Two coupled potential curves

(a) A particle on the line with two internal states has H = −d²/dx² + [[V₁, C], [C, V₂]] (ħ²/2m = 1), with V₁ = 4x² + x, V₂ = x² + 2 and C = 2x. Enclose its lowest energy E₀.
(b) As in (a), with V₁ = 4x² + 2x.
(c) As in (a), with V₁ = 4x² + 4x.

Bounds are rounded outwards (lower ones down, upper ones up). Gaps and percentages come from the rounded numbers as printed.

(a) Each channel obeys −d²/dx² ≥ W′ − W² with a W of its own. So with Uᵢ = Vᵢ + Wᵢ′ − Wᵢ², H ≥ E if U₁ > E and (U₁ − E)(U₂ − E) ≥ C² everywhere.

Take W₁ = W₂ = x, and E = 1/2. Then
  U₁ − E = 3x² + x + 1/2 = 3(x + 1/6)² + 5/12
  U₂ − E = 5/2
  (U₁ − E)(U₂ − E) − C² = 7x²/2 + 5x/2 + 5/4 = (5/4)(x + 1)² + 9x²/4
so E₀ ≥ 1/2 = 0.5.

Take W₁ = 4x/3 + 1/3 and W₂ = x, and E = 11/10. Then
  U₁ − E = 20x²/9 + x/9 + 11/90 = (20/9)(x + 1/40)² + 29/240
  U₂ − E = 19/10
  (U₁ − E)(U₂ − E) − C² = 2x²/9 + 19x/90 + 209/900 = (2/9)(x + 19/40)² + 437/2400
so E₀ ≥ 11/10 = 1.1.

Upper bound. Put exp(−a(x − bᵢ)²/2) in channel i, with overlap exp(−a(b₁ − b₂)²/4). For a = 2, b₁ = 0 and b₂ = 1, the channels' energies are 1 + 1 = 2 and 1 + 1/4 + 3 = 17/4, and their coupling is e^(−1/2). So E₀ ≤ 25/8 − √((9/8)² + 1/e) < 1.85.

So 1.10 ≤ E₀ ≤ 1.85, a gap of 44% of the height above the lower adiabatic curve's minimum (1.71). Numerically (uncertified) E₀ ≈ 1.590. On the same scale the lower bounds 0.50 and 1.10 miss it by 64% and 29%, and the upper by 15%.

(b) Take W₁ = W₂ = x, and E = 1/4. Then
  U₁ − E = 3x² + 2x + 3/4 = 3(x + 1/3)² + 5/12
  U₂ − E = 11/4
  (U₁ − E)(U₂ − E) − C² = 17x²/4 + 11x/2 + 33/16 = (11/3)(x + 3/4)² + 7x²/12
so E₀ ≥ 1/4 = 0.25.

Take W₁ = 3x/2 + 1/2 and W₂ = x/2 + 1/2, and E = 3/4. Then
  U₁ − E = 7x²/4 + x/2 + 1/2 = (1/8)(x + 2)² + 13x²/8
  U₂ − E = 3x²/4 − x/2 + 3/2
  (U₁ − E)(U₂ − E) − C² = 21x⁴/16 − x³/2 − 5x²/4 + x/2 + 3/4 = (21/16)(x² − 4x/21 − 2/3)² + (1/24)(x + 2)² + 23x²/56
so E₀ ≥ 3/4 = 0.75.

For a = 5/3, b₁ = −1/3 and b₂ = −1, the channels' energies are 5/6 + 6/5 − 2/9 = 163/90 and 5/6 + 3/10 + 3 = 62/15, and their coupling is −4e^(−5/27)/3. So E₀ ≤ 107/36 − √((209/180)² + 16e^(−10/27)/9) < 1.37.

So 0.75 ≤ E₀ ≤ 1.37, a gap of 36% of the height above the lower adiabatic curve's minimum (1.74). Numerically (uncertified) E₀ ≈ 1.329. On the same scale the lower bounds 0.25 and 0.75 miss it by 62% and 33%, and the upper by 2.4%.

(c) Take W₁ = W₂ = 2x/3 + 1/3, and E = −1. Then
  U₁ − E = 32x²/9 + 32x/9 + 14/9 = (32/9)(x + 1/2)² + 2/3
  U₂ − E = 5x²/9 − 4x/9 + 32/9
  (U₁ − E)(U₂ − E) − C² = 160x⁴/81 + 32x³/81 + 214x²/27 + 968x/81 + 448/81 = (x + 1/2)²[(160/81)(x − 2/5)² + 904/135] + 2(x + 4/3)² + 2/9
so E₀ ≥ −1.

Take W₁ = 8x/5 + 1 and W₂ = 4x/5 + 2/5, and E = 0. Then
  U₁ − E = 36x²/25 + 4x/5 + 3/5 = (36/25)(x + 5/18)² + 22/45
  U₂ − E = 9x²/25 − 16x/25 + 66/25
  (U₁ − E)(U₂ − E) − C² = 324x⁴/625 − 396x³/625 − 309x²/625 + 216x/125 + 198/125 = (324/625)(x² − 11x/18 − 4/3)² + (184/625)(x + 3/2)² + 2x²/5
so E₀ ≥ 0.

For a = 5/3, b₁ = −2/3 and b₂ = −1, the channels' energies are 5/6 + 6/5 − 8/9 = 103/90 and 5/6 + 3/10 + 3 = 62/15, and their coupling is −5e^(−5/108)/3. So E₀ ≤ 95/36 − √((269/180)² + 25e^(−5/54)/9) < 0.456.

So 0.000 ≤ E₀ ≤ 0.456, a gap of 25% of the height above the lower adiabatic curve's minimum (1.80). Numerically (uncertified) E₀ ≈ 0.4450. On the same scale the lower bounds −1.000 and 0.000 miss it by 80% and 25%, and the upper by 0.61%.